The order of the unnatural-parity 2p 4ℓ levels of charges −1, −1, +2 with masses 3, 1, ∞

Particles 1, 2 and 3 have charges −1, −1, +2 and masses 3, 1, ∞, and move in continuous space. With ħ = 1,
H = p₁²/6 + p₂²/2 − 2/r₁ − 2/r₂ + 1/r₁₂,
where r₁ and r₂ are measured from particle 3.
Without the repulsion, the third Pᵉ, the second D° and the lowest Fᵉ levels coincide, in the shell 2p 4ℓ. Only the levels of parity (−1)^(L+1) are meant (ᵉ is even and ° odd), whose sectors have no s orbitals. In all these sectors the continuum starts at E∞ = −1.5, the 2p energy of the pair (1, 3). Prove in which order the levels lie, by enclosing their binding energies B = E∞ − E.

Bounds and intervals are rounded outwards (lower ends down, upper ends up). So are the percentages, which come from the printed intervals.

First-order perturbation theory, which proves no order, starts from B = 0.1250 and raises the energies by these amounts:
level | direct repulsion | B
Pᵉ | 0.1202 | 0.0048
D° | 0.1236 | 0.0014
Fᵉ | 0.1245 | 0.0005
It suggests the energy order Pᵉ < D° < Fᵉ.

A proof needs an upper bound on one level to fall below a lower bound on another. Bazley's projection replaces 1/r₁₂ by the inverse of the matrix of r₁₂ on j hydrogenic states, which by Cauchy–Schwarz lowers every level. It bounds B for each level and for the next one of its sector:
level | j | B ≤ | next level's B ≤ | exponents of r₁, r₂ in its trial function
Pᵉ | 13 | 0.0331 | 0.0210 | (3, 0.19) (3.5, 3.5)
D° | 11 | 0.0317 | 0.0202 | (3, 0.19) (3.5, 3.5)
Fᵉ | 9 | 0.0314 | 0.0201 | (3, 0.33) (2.3, 2.3)

With ρ the bound on the next level, Temple's inequality E ≥ ⟨H⟩ − σ²/(ρ − ⟨H⟩) turns a function of small variance σ² into a lower bound, and Lehmann's method picks the best one. Rayleigh–Ritz gives the upper bound. The functions are those exponentials times angular factors and polynomials of degree up to Ω in r₁, r₂, r₁₂. Some exponents were tuned beforehand with dozens of terms, which the times leave out. Brackets give the best interval for B so far, Bazley's bound included. A level is refined, up to Ω = 11 or 380 terms, only while its interval overlaps another's, and otherwise keeps its last one.
Ω = 2 (up to 16 terms, 0.1 s): Pᵉ [0.0283, 0.0331], D° [0.03079, 0.03164], Fᵉ [0.031289, 0.031378]. Nothing new is decided.
Ω = 3 (up to 38 terms, 0.3 s): Pᵉ [0.0310, 0.0331], D° [0.031343, 0.031635], Fᵉ [0.031316, 0.031334]. In energy, this puts D° below Fᵉ.
Ω = 4 (up to 76 terms, 0.6 s): Pᵉ [0.0319, 0.0331], D° [0.031437, 0.031622], Fᵉ [0.0313185, 0.0313217]. In energy, this puts Pᵉ below D° and Fᵉ.

So the energies obey Pᵉ < D° < Fᵉ. Between neighbours whose order is proved, B falls by 0.87 to 5.1% from Pᵉ to D° and 0.36 to 0.96% from D° to Fᵉ. First order has every proved pair right. Upper bounds on the energies alone would have put, for example, Fᵉ below Pᵉ at Ω = 3.